9 repelling beads joined by 12 springs

Classical beads a to i move in three dimensions. Each of the springs ab, ah, bc, bi, cd, cf, de, dg, ef, eh, fg, hi has the energy r²/2, and each of the 36 pairs of beads adds 1/r, r being their distance. Springs can cross. Enclose the lowest energy E₀.

Bounds are rounded outwards (lower ones down, upper ones up), the best c down, and energies in other dimensions up. Unless stated otherwise, gaps come from the printed bounds.

For any w > 0, 1/r ≥ m(w) − wr²/2 with m = (3/2)w^(1/3), and equality at w = 1/r³. Giving each pair a weight w leaves Σ m(w) plus a quadratic form in the positions, with the matrix Ω = L − L(w), where L is the springs' graph Laplacian and L(w) that of the weights. So Ω ⪰ 0 proves E₀ ≥ Σ m(w).

Equal weights. The degrees are 2, 3, 3, 3, 3, 3, 2, 3, 2, and det(λ − L) = λ(λ − 2)²(λ − 3)(λ − 4)(λ⁴ − 13λ³ + 56λ² − 88λ + 36). Its lowest nonzero root, 0.6205, must cover the eigenvalue 9w of L(w), so w = 0.06894 (rounded down) and E₀ ≥ 22.14.

Paths. There are 12, 14, 8, 2 pairs at graph distances D = 1, 2, 3, 4. Try w = c/D³. By Cauchy–Schwarz a pair's r² is at most D times the sum of r² along a shortest path, so it loads each spring there by c/D², shared equally among such paths. The loads, divided by c, are
bc eh: 1 + 4/4 + 4/9 + 1/16 = 2.5069
cd cf de ef: 1 + (7/3)/4 + 2/9 + (1/2)/16 = 1.8368
ab ah bi hi: 1 + 2/4 + (3/2)/9 + (1/2)/16 = 1.6979
dg fg: 1 + (4/3)/4 + 1/9 + 1/16 = 1.5069
Loads up to 1 keep Ω ⪰ 0, so c ≈ 0.3989. The unrounded c gives m ≈ 1.1042, 0.5521, 0.3681, 0.2760 and E₀ ≥ 24.47. Testing Ω directly allows c = 0.5297, for 26.90.

Free weights. E is convex in the Gram matrix of the beads, so its minimum in 8 dimensions is easy to find, and its unrounded distances give the best w, here rounded down.
pairs | D | r | w | m | r in 3D
ab ah bi hi | 1 | 1.222 | 0.547 | 1.22674 | 1.22
bc eh | 1 | 1.522 | 0.283 | 0.98481 | 1.52
cd cf de ef | 1 | 1.274 | 0.484 | 1.17771 | 1.27
dg fg | 1 | 1.168 | 0.627 | 1.28385 | 1.17
ac ae ci ei | 2 | 2.393 | 0.0729 | 0.62661 | 2.39
ai | 2 | 1.434 | 0.339 | 1.04590 | 1.43
bd bf dh fh | 2 | 2.543 | 0.0608 | 0.58983 | 2.54
bh | 2 | 1.529 | 0.279 | 0.98015 | 1.53
ce | 2 | 1.529 | 0.279 | 0.98015 | 1.53
cg eg | 2 | 1.991 | 0.126 | 0.75199 | 1.99
df | 2 | 1.180 | 0.608 | 1.27075 | 1.18
ad af di fi | 3 | 3.123 | 0.0328 | 0.48016 | 2.99–3.26
be ch | 3 | 2.157 | 0.0996 | 0.69531 | 2.16
bg gh | 3 | 3.446 | 0.0244 | 0.43507 | 3.45
ag gi | 4 | 4.053 | 0.015 | 0.36993 | 4.06
Ω has the diagonal 0.341, 1.098, 1.099, 0.61, 1.099, 0.61, 0.415, 1.098, 0.341, and exact elimination finds only the positive pivots 0.341, 0.496, 0.308, 0.08, 0.08, 0.004, 0.001, 0.002. So E₀ ≥ 29.723. Weights of 14 digits (<0.01 s) give 29.7365, and with the best of 150 descents in 3D,
29.7365 ≤ E₀ ≤ 29.7402.

Relative to the upper bound, the gap is 26% with equal weights, 18% with paths, 9.6% with the best c and 0.012% with free weights. The relaxed optimum spans 4 dimensions (numerically), with Σx² = 17.0, 2.34, 1.03, 0.696 along its principal axes. The trial has Σx² = 17.0, 2.34, 1.71. Of the gap, from unrounded values, 0.1% is the quadratic form Ω, and the tangents lose 99.9%, led by the row of ad (99.2%). The best energies found in 1D (35.0248) and in 2D (30.5310) obey the same bound.